Bounds on ground-state properties from bounds on energies

Example 1: CAs at 1.67 Å (doublet), in 6-31G

CAs, with its nuclei 1.67 Å apart along z. Its nuclei are fixed at these points, in Å:
C 0 0 −1.413
As 0 0 0.257
We keep 9 electrons in 21 localized ROHF/6-31G orbitals of the doublet, and freeze 30 core electrons. Filled in Hartree–Fock: 1 = σ(C–As), 2 = πx(C–As), 3 = πy(C–As), 4 = s(As). Half filled: 5 = sp(C). Empty: 6 = σ*(C–As), 7 = πx*(C–As), 8 = πy*(C–As). Outer (empty, and beyond the valence shells): 9–12 = s, px, py, pz on C; 13–21 = s, px, py, pz, dxy, dyz, dz², dxz, dx²−y² on As.

H is the Hamiltonian in these orbitals, defined by its integrals rounded to doubles, and E₀ is its lowest doublet energy, in this finite basis and not the continuum. Energies are in millihartree, measured from the Hartree–Fock energy, rounded to −2271.53654 hartree. Hartree–Fock means the solution that our iterations reach, which need not be the lowest. Bounds are proved, rounding errors included, and other numbers are only computed. The bounds are rounded outwards, and the windows between them come from the printed numbers. A solve can stop short of its optimum, usually by under 0.1 millihartree, so two solves of the same program can differ slightly.

A lower bound L comes from a semidefinite program that writes H − L as a sum of squares, plus terms that vanish at this electron number and spin. The P, Q and G conditions supply the squares O†O in which O is a sum of terms a_p a_q (P), of terms a†_p a†_q (Q), or of terms a†_p a_q and a constant (G). The T2′ condition supplies (C + u)†(C + u) + (C + v)(C + v)†, whose three-body parts cancel. Here C is a sum of cubic terms a†_p a_q a_r, and u and v are sums of single annihilators. We take the state with S_z = S, and use the terms of T2′ that change S_z by ½. The dual program minimizes the energy over one- and two-electron density matrices that give the vanishing terms a zero mean and no allowed square a negative one. No real state need have these relaxed density matrices.

An upper bound comes from a trial state, for which we try two or more choices of orbitals and starting point, suggested by a rough solve with T2′, and keep the most promising. Apart from the bound, we compute the state's second-order perturbation correction, from a random sample of its terms if there are too many to sum. After the rough solve, each solve starts near the trial state's density matrices or from an earlier solution, so a relaxed value that hardly affects the lower bound can stay too close to the trial state's.

A selected-CI trial state of about 1 million determinants in localized orbitals gives E₀ ≤ −184.95, and second-order perturbation theory would lower its energy by 0.01. P, Q and G give E₀ ≥ −226.72, so the window between the bounds is 41.77 wide. Adding T2′ gives E₀ ≥ −187.22, a window of 2.27.

To bound the mean of an observable A, let E(λ) be the lowest doublet energy of H + λ(A − m), where m is the trial state's mean, rounded. Every lowest doublet of H has E(λ) ≤ E₀ + λ(⟨A⟩ − m), and E₀ ≤ U = −184.95. So a lower bound L on E(λ) gives ⟨A⟩ ≥ m − (U − L)/λ if λ > 0, and ⟨A⟩ ≤ m + (U − L)/|λ| if λ < 0.

If the window is W at λ = 0 and L falls by χλ²/2, the best |λ| is √(2W/χ), which bounds ⟨A⟩ to within √(2Wχ). We estimate χ as 2σ²/Δ, where σ² is the squared norm of (A − m)ψ and Δ is its mean excitation energy, both within the determinants of the trial state ψ. Each solve also gives the relaxed mean of A, and so that of H itself, which is L − λ(relaxed mean of A − m). At the best λ this equals U. So we raise |λ| if it lies below U, and lower |λ| if it lies above. For each sign we stop when it is near U, when the relaxed mean of A is nearly at the end of its range, or after four tries.

Observable 1 is the number of electrons in the outer orbitals. Its mean is 0.000 in Hartree–Fock and m = 0.042 in the trial state. The relaxed density matrices give 0.072 with P, Q and G, and 0.044 with T2′. Here σ² = 0.064 and Δ = 1700, so χ ≈ 7.5×10⁻⁵.

With P, Q and G, W ≈ 42, so we start at |λ| = 1100 and expect ±0.079.
λ | relaxed mean of A | E(λ) ≥ | ⟨A⟩ | relaxed mean of H − U
1100 | 0.015 | −238.15 | ≥ m − 53.20/1100 ≥ −0.007 | −24
1700 | 0.009 | −256.44 | ≥ m − 71.49/1700 ≥ −0.001 | −15
2200 | 0.007 | −273.55 | ≥ m − 88.60/2200 ≥ 0.001 | −12
2600 | 0.005 | −287.97 | ≥ m − 103.02/2600 ≥ 0.002 | −7
−1100 | 6.658 | −3503.14 | ≤ m + 3318.19/1100 ≤ 3.059 | 3959
−110 | 0.099 | −231.40 | ≤ m + 46.45/110 ≤ 0.465 | −40
−290 | 0.257 | −251.44 | ≤ m + 66.49/290 ≤ 0.272 | −4
So 0.002 ≤ ⟨A⟩ ≤ 0.272.

With T2′, W ≈ 2.3, so we start at |λ| = 250 and expect ±0.019.
λ | relaxed mean of A | E(λ) ≥ | ⟨A⟩ | relaxed mean of H − U
250 | 0.0273 | −189.12 | ≥ m − 4.17/250 ≥ 0.025 | −0.5
290 | 0.0257 | −189.74 | ≥ m − 4.79/290 ≥ 0.025 | −0.1
−250 | 0.0972 | −192.56 | ≤ m + 7.61/250 ≤ 0.073 | 6.2
−120 | 0.059 | −188.26 | ≤ m + 3.31/120 ≤ 0.070 | −1.3
−160 | 0.067 | −189.11 | ≤ m + 4.16/160 ≤ 0.068 | −0.2
So 0.025 ≤ ⟨A⟩ ≤ 0.068.

Observable 2 is the bond order, half the occupation of πy(C–As) minus half that of πy*(C–As). Its mean is 1.000 in Hartree–Fock and m = 0.856 in the trial state. The relaxed density matrices give 0.823 with P, Q and G, and 0.849 with T2′. Here σ² = 0.19 and Δ = 690, so χ ≈ 5.5×10⁻⁴.

With P, Q and G, W ≈ 42, so we start at |λ| = 390 and expect ±0.21.
λ | relaxed mean of A | E(λ) ≥ | ⟨A⟩ | relaxed mean of H − U
390 | −0.795 | −552.67 | ≥ m − 367.72/390 ≥ −0.087 | 276
130 | 0.463 | −249.71 | ≥ m − 64.76/130 ≥ 0.357 | −14
160 | 0.312 | −263.65 | ≥ m − 78.70/160 ≥ 0.364 | 8
−390 | 0.949 | −248.48 | ≤ m + 63.53/390 ≤ 1.019 | −27
−700 | 0.968 | −280.62 | ≤ m + 95.67/700 ≤ 0.993 | −17
−940 | 0.976 | −308.49 | ≤ m + 123.54/940 ≤ 0.988 | −11
−1100 | 0.979 | −327.92 | ≤ m + 142.97/1100 ≤ 0.986 | −8
So 0.364 ≤ ⟨A⟩ ≤ 0.986.

With T2′, W ≈ 2.3, so we start at |λ| = 91 and expect ±0.050.
λ | relaxed mean of A | E(λ) ≥ | ⟨A⟩ | relaxed mean of H − U
91 | 0.691 | −193.52 | ≥ m − 8.57/91 ≥ 0.761 | 6.4
44 | 0.797 | −188.54 | ≥ m − 3.59/44 ≥ 0.774 | −1.0
55 | 0.778 | −189.29 | ≥ m − 4.34/55 ≥ 0.777 | 0.0
−91 | 0.903 | −189.35 | ≤ m + 4.40/91 ≤ 0.905 | −0.1
So 0.777 ≤ ⟨A⟩ ≤ 0.905.

Observable 3 is the occupation of σ*(C–As). Its mean is 0.000 in Hartree–Fock and m = 0.031 in the trial state. The relaxed density matrices give 0.046 with P, Q and G, and 0.033 with T2′. Here σ² = 0.038 and Δ = 1500, so χ ≈ 5.1×10⁻⁵.

With P, Q and G, W ≈ 42, so we start at |λ| = 1300 and expect ±0.065.
λ | relaxed mean of A | E(λ) ≥ | ⟨A⟩ | relaxed mean of H − U
1300 | 0.009 | −241.92 | ≥ m − 56.97/1300 ≥ −0.013 | −28
2400 | 0.004 | −269.15 | ≥ m − 84.20/2400 ≥ −0.005 | −19
3500 | 0.003 | −299.58 | ≥ m − 114.63/3500 ≥ −0.002 | −17
4500 | 0.0017 | −328.45 | ≥ m − 143.50/4500 ≥ −0.001 | −12
−1300 | 1.940 | −1877.35 | ≤ m + 1692.40/1300 ≤ 1.333 | 789
−250 | 0.124 | −237.06 | ≤ m + 52.11/250 ≤ 0.240 | −29
−400 | 0.670 | −276.48 | ≤ m + 91.53/400 ≤ 0.260 | 164
−310 | 0.206 | −244.77 | ≤ m + 59.82/310 ≤ 0.224 | −6
So −0.001 ≤ ⟨A⟩ ≤ 0.224. The lower end is no news, as A ≥ 0 in any state.

With T2′, W ≈ 2.3, so we start at |λ| = 300 and expect ±0.015.
λ | relaxed mean of A | E(λ) ≥ | ⟨A⟩ | relaxed mean of H − U
300 | 0.0191 | −189.04 | ≥ m − 4.09/300 ≥ 0.017 | −0.5
350 | 0.0178 | −189.67 | ≥ m − 4.72/350 ≥ 0.017 | −0.1
−300 | 0.0976 | −193.85 | ≤ m + 8.90/300 ≤ 0.061 | 11.1
−110 | 0.043 | −187.91 | ≤ m + 2.96/110 ≤ 0.058 | −1.6
−170 | 0.052 | −188.88 | ≤ m + 3.93/170 ≤ 0.055 | −0.4
So 0.017 ≤ ⟨A⟩ ≤ 0.055.

Observable 4 is the net charge of C, from intrinsic atomic orbitals (built on a minimal ANO-RCC basis), with any outer orbital counted on its own atom. Its mean is −0.215 in Hartree–Fock and m = −0.235 in the trial state. The relaxed density matrices give −0.247 with P, Q and G, and −0.236 with T2′. Here σ² = 0.73 and Δ = 770, so χ ≈ 0.0019.

With P, Q and G, W ≈ 42, so we start at |λ| = 210 and expect ±0.40.
λ | relaxed mean of A | E(λ) ≥ | ⟨A⟩ | relaxed mean of H − U
210 | −0.810 | −287.30 | ≥ m − 102.35/210 ≥ −0.723 | 18
170 | −0.698 | −266.53 | ≥ m − 81.58/170 ≥ −0.715 | −3
−210 | 0.280 | −279.70 | ≤ m + 94.75/210 ≤ 0.217 | 13
−180 | 0.205 | −265.36 | ≤ m + 80.41/180 ≤ 0.212 | −1
So −0.715 ≤ ⟨A⟩ ≤ 0.212.

With T2′, W ≈ 2.3, so we start at |λ| = 49 and expect ±0.093.
λ | relaxed mean of A | E(λ) ≥ | ⟨A⟩ | relaxed mean of H − U
49 | −0.362 | −190.36 | ≥ m − 5.41/49 ≥ −0.346 | 0.8
42 | −0.344 | −189.53 | ≥ m − 4.58/42 ≥ −0.345 | 0.0
−49 | −0.112 | −190.20 | ≤ m + 5.25/49 ≤ −0.127 | 0.8
−42 | −0.130 | −189.40 | ≤ m + 4.45/42 ≤ −0.129 | 0.0
So −0.345 ≤ ⟨A⟩ ≤ −0.129.

Observable 5 is the ionic weight, the sum of n↑n↓ over the orbitals (σ(C–As) ± σ*(C–As))/√2, which lie mostly at the bond's two ends. Its mean is 0.500 in Hartree–Fock and m = 0.462 in the trial state. The relaxed density matrices give 0.446 with P, Q and G, and 0.461 with T2′. Here σ² = 0.25 and Δ = 1900, so χ ≈ 2.6×10⁻⁴.

With P, Q and G, W ≈ 42, so we start at |λ| = 570 and expect ±0.15.
λ | relaxed mean of A | E(λ) ≥ | ⟨A⟩ | relaxed mean of H − U
570 | 0.261 | −297.05 | ≥ m − 112.10/570 ≥ 0.265 | 2
−570 | 1.038 | −325.52 | ≤ m + 140.57/570 ≤ 0.709 | 188
−220 | 0.588 | −241.45 | ≤ m + 56.50/220 ≤ 0.719 | −29
−320 | 0.628 | −256.06 | ≤ m + 71.11/320 ≤ 0.685 | −18
−370 | 0.651 | −264.95 | ≤ m + 80.00/370 ≤ 0.679 | −10
So 0.265 ≤ ⟨A⟩ ≤ 0.679.

With T2′, W ≈ 2.3, so we start at |λ| = 130 and expect ±0.035.
λ | relaxed mean of A | E(λ) ≥ | ⟨A⟩ | relaxed mean of H − U
130 | 0.420 | −190.03 | ≥ m − 5.08/130 ≥ 0.422 | 0.4
−130 | 0.503 | −189.81 | ≤ m + 4.86/130 ≤ 0.500 | 0.5
So 0.422 ≤ ⟨A⟩ ≤ 0.500.

Observable 6 is the dipole moment along z, in atomic units, with the nuclei and any core included. Its mean is 0.300 in Hartree–Fock and m = 0.288 in the trial state. The relaxed density matrices give 0.353 with P, Q and G, and 0.289 with T2′. Here σ² = 9.4 and Δ = 510, so χ ≈ 0.037.

With P, Q and G, W ≈ 42, so we start at |λ| = 48 and expect ±1.8.
λ | relaxed mean of A | E(λ) ≥ | ⟨A⟩ | relaxed mean of H − U
48 | −1.696 | −273.19 | ≥ m − 88.24/48 ≥ −1.551 | 7
−48 | 2.544 | −281.86 | ≤ m + 96.91/48 ≤ 2.307 | 11
−42 | 2.266 | −269.17 | ≤ m + 84.22/42 ≤ 2.294 | −1
So −1.551 ≤ ⟨A⟩ ≤ 2.294.

With T2′, W ≈ 2.3, so we start at |λ| = 11 and expect ±0.41.
λ | relaxed mean of A | E(λ) ≥ | ⟨A⟩ | relaxed mean of H − U
11 | −0.183 | −189.81 | ≥ m − 4.86/11 ≥ −0.154 | 0.3
−11 | 0.774 | −189.89 | ≤ m + 4.94/11 ≤ 0.738 | 0.4
So −0.154 ≤ ⟨A⟩ ≤ 0.738.

Example 2: OF at 1.14 Å (doublet), in 6-31G

The definitions and methods carry over from above, with every symbol now referring to this example.

OF, with its nuclei 1.14 Å apart along z. Its nuclei are fixed at these points, in Å:
O 0 0 −0.604
F 0 0 0.536
We keep 13 electrons in 16 localized ROHF/6-31G orbitals of the doublet, and freeze 4 core electrons. Filled in Hartree–Fock: 1 = s(O), 2 = px(O), 3 = σ(O–F), 4 = πy(O–F), 5 = s(F), 6 = px(F). Half filled: 7 = πy*(O–F). Empty: 8 = σ*(O–F). Outer (empty, and beyond the valence shells): 9–12 = s, px, py, pz on O; 13–16 = s, px, py, pz on F.

Energies are in millihartree, measured from the Hartree–Fock energy, rounded to −174.00678 hartree.

A selected-CI trial state of about 2 million determinants in localized orbitals gives E₀ ≤ −218.65, and second-order perturbation theory would lower its energy by less than 0.01. P, Q and G give E₀ ≥ −267.20, so the window between the bounds is 48.55 wide. Adding T2′ gives E₀ ≥ −220.34, a window of 1.69.

Every lowest doublet of H has E(λ) ≤ E₀ + λ(⟨A⟩ − m), and E₀ ≤ U = −218.65.

Observable 1 is the product S·S′ of the spins in the orbitals (σ(O–F) ± σ*(O–F))/√2, which lie mostly at the bond's two ends. Its mean is −0.375 in Hartree–Fock and m = −0.416 in the trial state. The relaxed density matrices give −0.421 with P, Q and G, and −0.416 with T2′. Here σ² = 0.14 and Δ = 3000, so χ ≈ 9.3×10⁻⁵.

With P, Q and G, W ≈ 49, so we start at |λ| = 1000 and expect ±0.095.
λ | relaxed mean of A | E(λ) ≥ | ⟨A⟩ | relaxed mean of H − U
1000 | −0.521 | −327.67 | ≥ m − 109.02/1000 ≥ −0.526 | −4
−1000 | −0.233 | −343.59 | ≤ m + 124.94/1000 ≤ −0.291 | 58
−650 | −0.322 | −299.20 | ≤ m + 80.55/650 ≤ −0.292 | −19
−770 | −0.305 | −311.46 | ≤ m + 92.81/770 ≤ −0.295 | −7
So −0.526 ≤ ⟨A⟩ ≤ −0.295.

With T2′, W ≈ 1.7, so we start at |λ| = 190 and expect ±0.018.
λ | relaxed mean of A | E(λ) ≥ | ⟨A⟩ | relaxed mean of H − U
190 | −0.4362 | −222.27 | ≥ m − 3.62/190 ≥ −0.436 | 0.2
−190 | −0.3955 | −222.21 | ≤ m + 3.56/190 ≤ −0.397 | 0.3
So −0.436 ≤ ⟨A⟩ ≤ −0.397.

Observable 2 is the net charge of O, from intrinsic atomic orbitals (built on a minimal ANO-RCC basis), with any outer orbital counted on its own atom. Its mean is 0.036 in Hartree–Fock and m = −0.038 in the trial state. The relaxed density matrices give −0.052 with P, Q and G, and −0.040 with T2′. Here σ² = 0.52 and Δ = 1400, so χ ≈ 7.4×10⁻⁴.

With P, Q and G, W ≈ 49, so we start at |λ| = 360 and expect ±0.27.
λ | relaxed mean of A | E(λ) ≥ | ⟨A⟩ | relaxed mean of H − U
360 | −0.502 | −349.67 | ≥ m − 131.02/360 ≥ −0.402 | 36
270 | −0.381 | −313.35 | ≥ m − 94.70/270 ≥ −0.389 | −2
−360 | 0.252 | −320.54 | ≤ m + 101.89/360 ≤ 0.246 | 3
So −0.389 ≤ ⟨A⟩ ≤ 0.246.

With T2′, W ≈ 1.7, so we start at |λ| = 68 and expect ±0.050.
λ | relaxed mean of A | E(λ) ≥ | ⟨A⟩ | relaxed mean of H − U
68 | −0.115 | −222.92 | ≥ m − 4.27/68 ≥ −0.101 | 1.0
54 | −0.099 | −221.97 | ≥ m − 3.32/54 ≥ −0.100 | 0.0
−68 | 0.028 | −222.51 | ≤ m + 3.86/68 ≤ 0.019 | 0.6
−57 | 0.017 | −221.84 | ≤ m + 3.19/57 ≤ 0.018 | −0.1
So −0.100 ≤ ⟨A⟩ ≤ 0.018.

Observable 3 is the bond order, half the occupation of σ(O–F) minus half that of σ*(O–F). Its mean is 1.000 in Hartree–Fock and m = 0.964 in the trial state. The relaxed density matrices give 0.958 with P, Q and G, and 0.964 with T2′. Here σ² = 0.044 and Δ = 3000, so χ ≈ 2.9×10⁻⁵.

With P, Q and G, W ≈ 49, so we start at |λ| = 1800 and expect ±0.053.
λ | relaxed mean of A | E(λ) ≥ | ⟨A⟩ | relaxed mean of H − U
1800 | −0.693 | −1472.16 | ≥ m − 1253.51/1800 ≥ 0.267 | 1729
250 | 0.941 | −270.60 | ≥ m − 51.95/250 ≥ 0.756 | −46
620 | 0.873 | −288.81 | ≥ m − 70.16/620 ≥ 0.850 | −14
770 | 0.782 | −308.17 | ≥ m − 89.52/770 ≥ 0.847 | 51
−1800 | 0.987 | −290.85 | ≤ m + 72.20/1800 ≤ 1.005 | −31
−3200 | 0.992 | −326.40 | ≤ m + 107.75/3200 ≤ 0.998 | −18
−4300 | 0.994 | −357.89 | ≤ m + 139.24/4300 ≤ 0.997 | −10
−5000 | 0.9945 | −378.93 | ≤ m + 160.28/5000 ≤ 0.997 | −8
So 0.850 ≤ ⟨A⟩ ≤ 0.997.

With T2′, W ≈ 1.7, so we start at |λ| = 340 and expect ±0.0099.
λ | relaxed mean of A | E(λ) ≥ | ⟨A⟩ | relaxed mean of H − U
340 | 0.9449 | −223.20 | ≥ m − 4.55/340 ≥ 0.950 | 1.9
220 | 0.9533 | −221.44 | ≥ m − 2.79/220 ≥ 0.951 | −0.4
250 | 0.9515 | −221.79 | ≥ m − 3.14/250 ≥ 0.951 | 0.0
−340 | 0.9731 | −221.92 | ≤ m + 3.27/340 ≤ 0.974 | −0.2
So 0.951 ≤ ⟨A⟩ ≤ 0.974.

Observable 4 is the number of electrons in the orbitals that Hartree–Fock leaves empty. Its mean is 0.000 in Hartree–Fock and m = 0.116 in the trial state. The relaxed density matrices give 0.154 with P, Q and G, and 0.120 with T2′. Here σ² = 0.21 and Δ = 3600, so χ ≈ 1.2×10⁻⁴.

With P, Q and G, W ≈ 49, so we start at |λ| = 900 and expect ±0.11.
λ | relaxed mean of A | E(λ) ≥ | ⟨A⟩ | relaxed mean of H − U
900 | 0.064 | −283.56 | ≥ m − 64.91/900 ≥ 0.043 | −18
1200 | 0.052 | −301.21 | ≥ m − 82.56/1200 ≥ 0.047 | −6
−900 | 2.330 | −1274.27 | ≤ m + 1055.62/900 ≤ 1.289 | 937
−170 | 0.205 | −277.57 | ≤ m + 58.92/170 ≤ 0.463 | −44
−350 | 0.426 | −306.61 | ≤ m + 87.96/350 ≤ 0.368 | 21
−300 | 0.309 | −294.52 | ≤ m + 75.87/300 ≤ 0.369 | −18
So 0.047 ≤ ⟨A⟩ ≤ 0.368.

With T2′, W ≈ 1.7, so we start at |λ| = 170 and expect ±0.020.
λ | relaxed mean of A | E(λ) ≥ | ⟨A⟩ | relaxed mean of H − U
170 | 0.098 | −221.65 | ≥ m − 3.00/170 ≥ 0.098 | 0.1
−170 | 0.153 | −223.64 | ≤ m + 4.99/170 ≤ 0.146 | 1.3
−120 | 0.142 | −222.06 | ≤ m + 3.41/120 ≤ 0.145 | −0.3
So 0.098 ≤ ⟨A⟩ ≤ 0.145.

Observable 5 is the ionic weight, the sum of n↑n↓ over the orbitals (σ(O–F) ± σ*(O–F))/√2, which lie mostly at the bond's two ends. Its mean is 0.500 in Hartree–Fock and m = 0.441 in the trial state. The relaxed density matrices give 0.439 with P, Q and G, and 0.441 with T2′. Here σ² = 0.25 and Δ = 3000, so χ ≈ 1.7×10⁻⁴.

With P, Q and G, W ≈ 49, so we start at |λ| = 760 and expect ±0.13.
λ | relaxed mean of A | E(λ) ≥ | ⟨A⟩ | relaxed mean of H − U
760 | 0.299 | −327.43 | ≥ m − 108.78/760 ≥ 0.297 | −1
−760 | 1.880 | −559.58 | ≤ m + 340.93/760 ≤ 0.890 | 753
−160 | 0.497 | −271.34 | ≤ m + 52.69/160 ≤ 0.771 | −44
−320 | 0.551 | −284.64 | ≤ m + 65.99/320 ≤ 0.648 | −31
−400 | 0.586 | −294.72 | ≤ m + 76.07/400 ≤ 0.632 | −18
So 0.297 ≤ ⟨A⟩ ≤ 0.632.

With T2′, W ≈ 1.7, so we start at |λ| = 140 and expect ±0.024.
λ | relaxed mean of A | E(λ) ≥ | ⟨A⟩ | relaxed mean of H − U
140 | 0.414 | −222.27 | ≥ m − 3.62/140 ≥ 0.415 | 0.2
−140 | 0.469 | −222.23 | ≤ m + 3.58/140 ≤ 0.467 | 0.3
So 0.415 ≤ ⟨A⟩ ≤ 0.467.

Observable 6 is the occupation of px(O). Its mean is 2.000 in Hartree–Fock and m = 1.982 in the trial state. The relaxed density matrices give 1.593 with P, Q and G, and 1.527 with T2′. Here σ² = 0.025 and Δ = 2700, so χ ≈ 1.9×10⁻⁵.

With P, Q and G, W ≈ 49, so we start at |λ| = 2300 and expect ±0.043.
λ | relaxed mean of A | E(λ) ≥ | ⟨A⟩ | relaxed mean of H − U
2300 | 0.014 | −4130.08 | ≥ m − 3911.43/2300 ≥ 0.281 | 615
550 | 0.654 | −759.98 | ≥ m − 541.33/550 ≥ 0.997 | 189
230 | 1.089 | −451.12 | ≥ m − 232.47/230 ≥ 0.971 | −27
310 | 1.065 | −523.60 | ≥ m − 304.95/310 ≥ 0.998 | −21
−2300 | 1.995 | −272.70 | ≤ m + 54.05/2300 ≤ 2.006 | −24
−3400 | 1.997 | −287.83 | ≤ m + 69.18/3400 ≤ 2.003 | −18
−4600 | 1.998 | −305.93 | ≤ m + 87.28/4600 ≤ 2.001 | −14
−5700 | 1.9981 | −323.37 | ≤ m + 104.72/5700 ≤ 2.001 | −13
So 0.998 ≤ ⟨A⟩ ≤ 2.001. The upper end is no news, as A ≤ 2 in any state.

With T2′, W ≈ 1.7, so we start at |λ| = 420 and expect ±0.0080.
λ | relaxed mean of A | E(λ) ≥ | ⟨A⟩ | relaxed mean of H − U
420 | 1.0412 | −590.74 | ≥ m − 372.09/420 ≥ 1.096 | 23.0
96 | 1.136 | −297.88 | ≥ m − 79.23/96 ≥ 1.156 | 2.0
63 | 1.156 | −270.29 | ≥ m − 51.64/63 ≥ 1.162 | 0.4
−420 | 1.9877 | −220.90 | ≤ m + 2.25/420 ≤ 1.988 | 0.1
So 1.162 ≤ ⟨A⟩ ≤ 1.988.